Certified correlations of a spin-(1, 3/2, ½) Heisenberg strip with three sites, one square and one pendant spin per cell

Each cell n ∈ ℤ has spins aₙ, bₙ and cₙ of lengths 1, 3/2 and ½ (ħ = 1), and

H = Σₙ [aₙ·bₙ + aₙ·bₙ₊₁ + bₙ·aₙ₊₁ + 2 bₙ·cₙ].

Bound the mean of O = aₙ·bₙ₊₁, averaged over n, in every ground state, and then other correlations.

Bounds are rounded outwards (lower ones down, upper ones up). Widths come from the printed bounds.

The spectrum of O runs from −2.5 to 1.5. A matrix-product state of bond dimension χ = 48 has energy at most U = −7.421 per cell. A ground state of H is a trial state for H + tΣₙO, so if that operator's energy is at least L(t), then t⟨O⟩ ≥ L(t) − U.

For t = −1, that operator is the sum of the translates of

K = 0.46 a₁·b₁ + 0.54 a₂·b₂ + b₁·a₂ + 2 b₁·c₁.

The lowest sectors of K begin at −6.3374 for total spin ½, −6.059 for 3/2 and −5.371 for 5/2. So ⟨O⟩ ≤ (−6.338 + 7.421)/(−1) ≤ −1.083.

Averaged over translations, any state's density matrix on the consecutive sites c₁, a₂, b₂, c₂, a₃, b₃, c₃, a₄ (written c₁…a₄) has equal marginals on its first and last five spins. Minimizing the energy over all such matrices, at round values of t picked with hindsight from the optimization below, gives:

t | L(t) | ⟨O⟩
−2 | −6.404 | ≤ −0.508
−1 | −6.184 | ≤ −1.237
−0.5 | −6.877 | ≤ −1.088
1 | −9.634 | ≥ −2.213
2 | −11.743 | ≥ −2.161
5 | −18.624 | ≥ −2.241

With t optimized for each side, and shown rounded, the interval closes as follows. Each row rests on separate certificates, which are not printed. At infinite t, H drops out, which leaves a bound on O alone, such as an end of its spectrum. Widths are fractions of the operator's spectral range.

best cluster tried of each length, by L(0) | L(0) | best t (lower, upper) | ⟨O⟩ | width | time
a₁…b₂ | −8.447 | ∞, −1.175 | −2.5 to −1.201 | 32% | 0.2 s
a₁…c₂ | −8.447 | ∞, −1.179 | −2.5 to −1.202 | 32% | 0.3 s
b₁…b₃ | −7.724 | 1.986, −0.998 | −2.272 to −1.226 | 26% | 1 s
c₁…a₄ | −7.714 | 1.86, −0.943 | −2.161 to −1.238 | 23% | 3 s

Without any U, c₁…a₄ allows −2.5 to 1.5; with U = −5.99999 (χ = 1), −2.472 to −0.041; with U = −6.954 (χ = 2), −2.330 to −0.821; with U = −7.243 (χ = 4), −2.241 to −1.066; with U = −7.377 (χ = 8), −2.183 to −1.193.

The same method bounds other means. The last two columns, from the density matrix that gives L(0) and from the trial state, are uncertified.

operator | spectral range | proved on c₁…a₄ | width | at L(0) | trial state
aₙ·bₙ | 4 | −2.161 to −1.192 | 24% | −1.778 | −1.749
aₙ·bₙ₊₁ | 4 | −2.161 to −1.238 | 23% | −1.779 | −1.659
bₙ·aₙ₊₁ | 4 | −2.193 to −1.238 | 24% | −1.778 | −1.661
bₙ·cₙ | 2 | −1.25 to −0.833 | 21% | −1.189 | −1.176
(aₙ·bₙ)² | 5.25 | 3.140 to 5.168 | 39% | 4.205 | 4.151
cₙ·aₙ₊₁ | 1.5 | 0.258 to 0.5 | 16% | 0.445 | 0.424
aₙ·cₙ | 1.5 | 0.254 to 0.5 | 16% | 0.445 | 0.443
cₙ·bₙ₊₁ | 2 | −0.977 to −0.184 | 40% | −0.621 | −0.563
aₙ·aₙ₊₁ | 3 | 0.692 to 1 | 10% | 1.000 | 0.919

These averages over n have consequences. The spins bₙ and cₙ are entangled for at least some n, as −0.833 < −0.75, the limit for separable states.